13 repelling beads joined by 15 springs

Classical beads a to m move in a plane. Each of the springs ab, ad, bc, cd, ce, ef, ej, fg, fi, gh, hi, jk, jm, kl, lm has the energy r²/2, and each of the 78 pairs of beads adds −ln r, r being their distance. Springs can cross. Enclose the lowest energy E₀.

Bounds are rounded outwards (lower ones down, upper ones up), the best c down, and energies in other dimensions up. Unless stated otherwise, gaps come from the printed bounds, and shares of the gap are rounded so that they add up.

For any w > 0, −ln r ≥ m(w) − wr²/2 with m = (1 + ln w)/2, and equality at w = 1/r². Giving each pair a weight w leaves Σ m(w) plus a quadratic form in the positions, with the matrix Ω = L − L(w), where L is the springs' graph Laplacian and L(w) that of the weights. So Ω ⪰ 0 proves E₀ ≥ Σ m(w).

Equal weights. The degrees are 2, 2, 3, 2, 3, 3, 2, 2, 2, 3, 2, 2, 2, and det(λ − L) = λ(λ − 2)³(λ³ − 7λ² + 12λ − 2)²(λ³ − 10λ² + 30λ − 26). Its lowest nonzero root, 0.1864, must cover the eigenvalue 13w of L(w), so w = 0.01433 (rounded down) and E₀ ≥ −126.58.

Paths. There are 15, 15, 15, 18, 12, 3 pairs at graph distances D = 1, 2, 3, 4, 5, 6. Try w = c/D². By Cauchy–Schwarz a pair's r² is at most D times the sum of r² along a shortest path, so it loads each spring there by c/D, shared equally among such paths. The loads, divided by c, are
ce ef ej: 1 + 4/2 + 9/3 + 12/4 + 8/5 + 2/6 = 10.9333
bc cd fg fi jk jm: 1 + 2/2 + (5/2)/3 + 5/4 + 4/5 + 1/6 = 5.05
ab ad gh hi kl lm: 1 + 1/2 + (1/2)/3 + 1/4 + 2/5 + 1/6 = 2.4833
Loads up to 1 keep Ω ⪰ 0, so c ≈ 0.09146. The unrounded c gives m ≈ −0.6959, −1.3891, −1.7945, −2.0822, −2.3053, −2.4877 and E₀ ≥ −130.80. Testing Ω directly allows c = 0.1558, for −110.03.

Free weights. E is convex in the Gram matrix of the beads, so its minimum in 12 dimensions is easy to find, and its unrounded distances give the best w, here rounded down.
pairs | D | r | w | m | r in 2D
ab ad gh hi kl lm | 1 | 1.378 | 0.526 | 0.1788 | 1.38
bc cd fg fi jk jm | 1 | 2.047 | 0.238 | −0.2177 | 2.05
ce ef ej | 1 | 3.718 | 0.0723 | −0.8135 | 3.72
ac fh jl | 2 | 3.138 | 0.101 | −0.6463 | 3.14
bd gi km | 2 | 1.339 | 0.557 | 0.2074 | 1.32
be de eg ei ek em | 2 | 5.692 | 0.0308 | −1.2401 | 5.70
cf cj fj | 2 | 6.440 | 0.0241 | −1.3628 | 6.45
ae eh el | 3 | 6.857 | 0.0212 | −1.4269 | 6.87
bf bj cg ci ck cm df dj fk fm gj ij | 3 | 8.200 | 0.0148 | −1.6066 | 7.94–8.46
af aj ch cl fl hj | 4 | 9.292 | 0.0115 | −1.7327 | 9.30
bg bi bk bm dg di dk dm gk gm ik im | 4 | 9.836 | 0.0103 | −1.7878 | 9.14–10.46
ag ai ak am bh bl dh dl gl hk hm il | 5 | 10.870 | 0.00846 | −1.8862 | 10.52–11.24
ah al hl | 6 | 11.876 | 0.00709 | −1.9745 | 11.89
Ω has the diagonal 0.755, 0.56, 2.22, 0.56, 2.535, 2.22, 0.56, 0.755, 0.56, 2.22, 0.56, 0.755, 0.56, and exact elimination finds only the positive pivots 0.755, 0.263, 0.350, 0.007, 0.571, 1.25, 0.246, 0.008, 0.003, 0.286, 0.02, 0.006. So E₀ ≥ −99.49. Weights of 14 digits (0.02 s) give −99.377, and with the best of 150 descents in 2D,
−99.377 ≤ E₀ ≤ −99.323.

Relative to the spring energy, which the virial theorem fixes at 39, the gap is 70% with equal weights, 81% with paths, 27% with the best c and 0.14% with free weights. The relaxed optimum spans 5 dimensions (numerically), with Σx² = 187, 187, 0.896, 0.896, 0.896 along its principal axes. The trial has Σx² = 189, 189. Of the gap, from unrounded values, under 0.1% is the quadratic form Ω, and the tangents lose over 99.9%, led by the rows of bg (51.1%), ag (24.7%) and bf (22.5%). The best energies found in 1D (−83.984) and in 3D (−99.376) obey the same bound.